Electrons at fillings 1/5, 2/5 and 5/7 of the n = 2 Landau level, above a metal gate

Spin-polarized electrons on the infinite plane are confined to the n = 2 Landau level, with ν particles per flux quantum. Lengths are in magnetic lengths ℓ, and energies in e²/ℓ. A metal plane at distance 4 gives each charge an opposite image. The pair potential is v(r) = 1/r − 1/√(r² + 64), with transform v̂(k) = 2π(1 − exp(−8k))/k. The level's form factor is F = 1 − x + (1/8)x², with x = k². We bound ε, the least interaction energy per particle less the uniform mean field, in this projected model.

Bounds are rounded outwards: lower ones and their terms down, and upper ones (the trial states' energies) up. Gaps and percentages come from the printed numbers.

The guiding centres Rⱼ have a structure factor s = ⟨|Σⱼ exp(ik·Rⱼ)|²⟩/N ≥ 0, averaged over angles and without the mean density's peak. Write x = k² and [f] = ∫s f exp(−x/2) dx. A particle has on average aₘ = 2ν − 2(−1)ᵐ + [Lₘ] ≥ 0 partners of relative angular momentum m, with Laguerre's Lₘ(x). The statistics make aₘ = 0 for even m. Pairs of holes can't be negative in number either, so aₘ ≥ 8 − 4/ν for odd m. With U = (1 − x + (1/8)x²)² v̂/(4π), ε = ε₀ + [U]/2, where ε₀ = −½∫U exp(−x/2) dx = −0.34313, rounded down. Since s ≥ 0, any W ≤ U has [W] ≤ [U]. A certificate is a W whose moment the constraints bound from below. Interval arithmetic proves each inequality for all x > 0.

Those are the pair constraints. For three-fermion operators O, ⟨O†O + OO†⟩ ≥ 0 gives matrix conditions on the same unknowns. T2 is for a pair with odd m and a hole with angular momentum j about it, up to some m + j. Its diagonal is aₘ/4 + [ψ] ≥ 1, where ψ = 2(i!/(i + l)!) xˡ Lᵢ⁽ˡ⁾(x)² exp(−x/2), i = min(m, j) and l = |m − j|. T1 is for three particles, up to some total angular momentum, and starts with 3a₁ + a₃ ≥ 16 − 16/(3ν).

ν = 1/5. Use T2 for m = 3 and j = 2, with ψ = (2/3)x(3 − 3x + (1/2)x²)² exp(−x/2). The optimum with pair constraints alone violates it, with a₃/4 + [ψ] = 0.983.
W = 0.0854L₀ + 0.0402L₂ + 0.024775L₃ + 0.068L₄ + 0.0114L₅ + 0.0231ψ = 0.229775 − 0.483725x + 0.636525x²/2 − 0.410775x³/6 + 0.125x⁴/24 − 0.0114x⁵/120 + 0.0231ψ ≤ U

x | 0.5 | 1.2 | 2 | 4.1 | 6.8 | 10 | 15
U | 0.1989 | 0.0002 | 0.0884 | 0.2463 | 0.0001 | 1.937 | 25.76
W | 0.0751 | 9×10⁻⁶ | 0.0793 | 0.2462 | −0.0007 | 1.889 | 25.69

So [W] = 0.33795 − 0.45955ν + 0.019a₃ + 0.0114a₅ + 0.0231(a₃/4 + [ψ] − 1), and ε ≥ −0.34313 + 0.12302 = −0.22011.

ν = 2/5. Use T2 for m = 1 and j = 1, with ψ = 2(1 − x)² exp(−x/2). The optimum with pair constraints alone violates it, with a₁/4 + [ψ] = 0.773.
W = 0.053L₀ + 0.014L₁ + 0.032L₂ + 0.054L₄ + 0.007L₅ + 0.056ψ = 0.16 − 0.329x + 0.426x²/2 − 0.286x³/6 + 0.089x⁴/24 − 0.007x⁵/120 + 0.056ψ ≤ U

x | 0.5 | 1.3 | 2 | 4 | 5.8 | 10 | 14.7
U | 0.1989 | 0.0035 | 0.0884 | 0.2500 | 0.0735 | 1.937 | 23.11
W | 0.0648 | 0.0032 | 0.0713 | 0.2274 | 0.0724 | 1.814 | 23.07

So [W] = 0.292 − 0.32ν + 0.007a₅ + 0.056(a₁/4 + [ψ] − 1), and ε ≥ −0.34313 + 0.08200 = −0.26113.

ν = 5/7. Use T2 for m = 3 and j = 2, with ψ = (2/3)x(3 − 3x + (1/2)x²)² exp(−x/2). The optimum with pair constraints alone violates it, with a₃/4 + [ψ] = 0.919.
W = 0.085L₀ + 0.0395L₂ + 0.0249L₃ + 0.0679L₄ + 0.011L₅ + 0.0244ψ = 0.2283 − 0.4803x + 0.6316x²/2 − 0.4065x³/6 + 0.1229x⁴/24 − 0.011x⁵/120 + 0.0244ψ ≤ U

x | 0.5 | 1.2 | 2 | 3.9 | 6.9 | 10 | 15
U | 0.1989 | 0.0002 | 0.0884 | 0.2526 | 0.0005 | 1.937 | 25.76
W | 0.0757 | 0.0002 | 0.0799 | 0.2524 | −0.0005 | 1.877 | 25.73

So [W] ≥ 0.08277 + 0.0188(a₃ − 12/5) + 0.011(a₅ − 12/5) + 0.0244(a₃/4 + [ψ] − 1), and ε ≥ −0.34313 + 0.04138 = −0.30175.

Upper bounds come from Hartree–Fock states. Uniform occupation gives νε₀, and each density wave adds its direct energy less its exchange.

State | ν = 1/5 | ν = 2/5 | ν = 5/7
uniform occupation | −0.0686 | −0.1372 | −0.2450
stripes | −0.1747 (period 6.1) | −0.2302 (period 6.2) | −0.2864 (period 6.1)
triangular Wigner crystal | −0.1919 | −0.2093 | −0.2834 (of holes)
triangular crystal of 2-particle bubbles | −0.1833 | −0.2296 | −0.2921 (of holes)
triangular crystal of 3-particle bubbles | −0.1339 | −0.2337 | −0.2845 (of holes)
triangular crystal of 4-particle bubbles | – | −0.2218 | −0.2701 (of holes)

Optimized lower bounds follow, first from the pair constraints up to a given m, and last with one group of them left out.

Constraints | ν = 1/5 | ν = 2/5 | ν = 5/7 | Time
s ≥ 0 alone | −0.3432 | −0.3432 | −0.3432 | –
m ≤ 1 | −0.3432 | −0.3432 | −0.3432 | 0.09 s
m ≤ 3 | −0.3432 | −0.3432 | −0.3432 | 0.09 s
m ≤ 5 | −0.2248 | −0.2666 | −0.3035 | 0.05 s
m ≤ 7 | −0.2166 | −0.2663 | −0.3016 | 0.06 s
m ≤ 11 | −0.2163 | −0.2658 | −0.3015 | 0.08 s
m ≤ 15 | −0.2162 | −0.2658 | −0.3015 | 0.1 s
m ≤ 19 | −0.2161 | −0.2658 | −0.3014 | 0.2 s
pairs and T1 to 15 | −0.2161 | −0.2598 | −0.3014 | 0.4 s
pairs and T2 to 4 | −0.2161 | −0.2592 | −0.3014 | 0.3 s
pairs and T2 to 10 | −0.2153 | −0.2563 | −0.3004 | 0.6 s
pairs and T1 to 15 and T2 to 16 | −0.2143 | −0.2528 | −0.2999 | 1.4 s
m ≤ 19 without the statistics' zeros | −0.2161 | −0.2659 | −0.3015 | –
m ≤ 19 without aₘ ≥ 0 | −0.2440 | −0.2688 | −0.3014 | –
m ≤ 19 without hole pairs | – | – | −0.3078 | –

With gaps relative to the best trial state's gain over uniform occupation:
At ν = 1/5, −0.2143 ≤ ε ≤ −0.1919 (18%); T1 and T2 close 7.4% of the gap that pairs leave.
At ν = 2/5, −0.2528 ≤ ε ≤ −0.2337 (20%); T1 and T2 close 40% of the gap that pairs leave.
At ν = 5/7, −0.2999 ≤ ε ≤ −0.2921 (17%); T1 and T2 close 16% of the gap that pairs leave.

The first amplitudes at the relaxations' optima are uncertified, and 0 means under 0.0005.

m | 1 | 3 | 5 | 7
pseudopotential Vₘ | 0.248 | 0.207 | 0.155 | 0.105
ν = 1/5: aₘ with pair constraints | 0.07 | 0 | 0 | 0
with T1 and T2 | 0.17 | 0 | 0 | 0.66
in the best trial state | 0.01 | 0.17 | 0.70 | 1.39
ν = 2/5: aₘ with pair constraints | 1.72 | 0 | 0 | 4.30
with T1 and T2 | 1.48 | 0.58 | 0.54 | 2.68
in the best trial state | 1.54 | 0.87 | 1.00 | 1.50
ν = 5/7: aₘ with pair constraints | 2.76 | 2.40 | 2.40 | 2.52
with T1 and T2 | 2.77 | 2.40 | 2.40 | 3.17
in the best trial state | 2.80 | 2.46 | 2.64 | 2.87